Rotational levels of ²⁷Al⁷⁹Br up to J = 80

For the ¹Σ⁺ state of ²⁷Al⁷⁹Br, let ρ = r/(2.321 Å) > 0 be the scaled bond length and z = 1 − 1/ρ. At rotational quantum number J, in cm⁻¹,

H_J = 0.1556(−d²/dρ² + J(J + 1)/ρ²) + V, V = 229400z² − 243000z³ − 104000z⁴ − 545000z⁵ + 8300000z⁶.

The constant B = 0.1556 belongs to the reduced mass 20.107 u. V was fitted to CCSD(T)/def2-TZVPP energies from 2.09 to 2.71 Å (rms error 1 cm⁻¹ about its unrounded minimum) and made to keep a single well outside that range; the rounded numbers define H_J.

Bound the lowest eigenvalue E(J) for J ≤ 80, and the rotational constant B₀ = 0.1556⟨1/ρ²⟩ of the J = 0 state. All claims are about this model, not about experiment.

Bounds, including the coefficients of linear ones, the range of B₀'s percentage change and any figure marked "at least", are rounded outwards (lower ones down, upper ones up). Gaps and percentages come from the printed numbers.

By Sturm's theorem V ≥ 184500z² for all z < 1. The right side is Kratzer's potential, 184500/ρ² − 369000/ρ + 184500. Its 1/ρ² term joins the centrifugal one, leaving a Coulomb problem at any J. With g = 184500/0.1556 = 1185732.65 and n = ½ + √(g + (J + ½)²),

E(J) ≥ 184500·(1 − g/n²).

At J = 0, n = 1089.413632 and E ≥ 169.3; at J = 80, n = 1092.385020 and E ≥ 1170.7. The curve 184000z², also under V and with its own g = 1182519.28, gives a lower bound β on the next level when n is raised by 1.

Trial functions ρ^p exp(−bρ) have rational moments. For J = 0 take p = 1211.8 and b = 1210, so that (2423.6 − k)⟨zᵏ⁺¹⟩ = (3.6 − 2k)⟨zᵏ⟩ + k⟨zᵏ⁻¹⟩ and ⟨z⟩ = 0.00149, ⟨z²⟩ = 0.000413761, ⟨z³⟩ = 1.158×10⁻⁶, ⟨z⁴⟩ = 5.12×10⁻⁷, ⟨z⁵⟩ = 9.85×10⁻¹⁰ and ⟨z⁶⟩ = 1.06×10⁻⁹. The kinetic energy is 0.1556·1210²/2422.6 = 94.0370 and ⟨V⟩ = 94.9167 − 0.2815 − 0.0532 − 0.0005 + 0.0088. The sum ε, rounded up below, is an upper bound, and with the variance σ² Temple's lower bound is ε − σ²/(β − ε).

J | Kratzer's bound | p | b | ε | σ² | β | Temple's bound
0 | 169.3 | 1211.8 | 1210 | 188.628 | 25.7 | 506.6 | 188.546
20 | 234.5 | 1212.14 | 1210 | 253.794 | 25.5 | 571.6 | 253.713
40 | 423.8 | 1213.15 | 1210 | 442.877 | 25.2 | 760.3 | 442.796
60 | 736.3 | 1209.8 | 1205 | 755.256 | 25.3 | 1072 | 755.175
80 | 1170.7 | 1207.1 | 1200 | 1189.908 | 25.3 | 1505.2 | 1189.827

At J = 80 the gap between the bounds, relative to the rotational energy 1001, is 1.9% with Kratzer's curve (200 ms) and 0.0081% with Temple's (70 ms, given β). Mixing in the powers ρ^(p−2) to ρ^(p+2) gives [1189.885157, 1189.885181], or 2.4×10⁻⁶% (4 ms, given β, p and b), and with ρ^(p−4) to ρ^(p+4) the gap is 1.0×10⁻⁷% (7 ms). Those nine functions give 188.604722 ≤ E(0) ≤ 188.604723, 253.771381 ≤ E(20) ≤ 253.771382, 442.853718 ≤ E(40) ≤ 442.853719, 755.233181 ≤ E(60) ≤ 755.233182 and 1189.885176 ≤ E(80) ≤ 1189.885177.

H_J is linear in λ = J(J + 1), so E is a minimum of linear functions and concave in λ. It lies above the chord from λ = 0 to 6480, and below the line given by the J = 0 trial function, whose ⟨1/ρ²⟩ is 2420²/(2423.6·2422.6). For all 81 values of J at once,

188.604 + 0.154518λ ≤ E(J) ≤ 188.628 + 0.155203λ.

At J = 40 (λ = 1640) this reads 442.01352 ≤ E ≤ 443.16092. The chord loses 0.84 there, against 19 for Kratzer's curve.

B₀ is the slope at λ = 0, so it lies between the slopes of the chords on either side. The operator is just as well defined for the unphysical λ = ±¼. Thirteen functions give E ≥ 188.5659214678 at λ = −¼, E ≤ 188.6047222403 at 0 and E ≥ 188.6435229994 at ¼, so 0.155203036 ≤ B₀ ≤ 0.155203090. Zero-point motion thus changes the rotational constant of ²⁷Al⁷⁹Br by −0.2552% to −0.2550%. Dunham's first-order estimate, with ω = 2√(0.1556·229400) and a₁ = −243000/229400 − 2, is B + 3B²(1 + a₁)/ω = 0.15520415, too high by at least 1.0×10⁻⁶.

Concavity also makes the rigid rotor E(0) + B₀λ an upper bound. Its certified excess, beside the usual centrifugal estimate (0.1556²/229400)λ², is:

J | excess | estimate
20 | [0.018615, 0.018640] | 0.0186176
40 | [0.283982, 0.284073] | 0.283866
60 | [1.41465, 1.41486] | 1.413800
80 | [4.43521, 4.43558] | 4.43176

At J = 80 the estimate is too low by at least 0.0034.

Gaps and ratios use the printed bounds unless stated. Intermediate decimals and uncertified values are each rounded from full precision.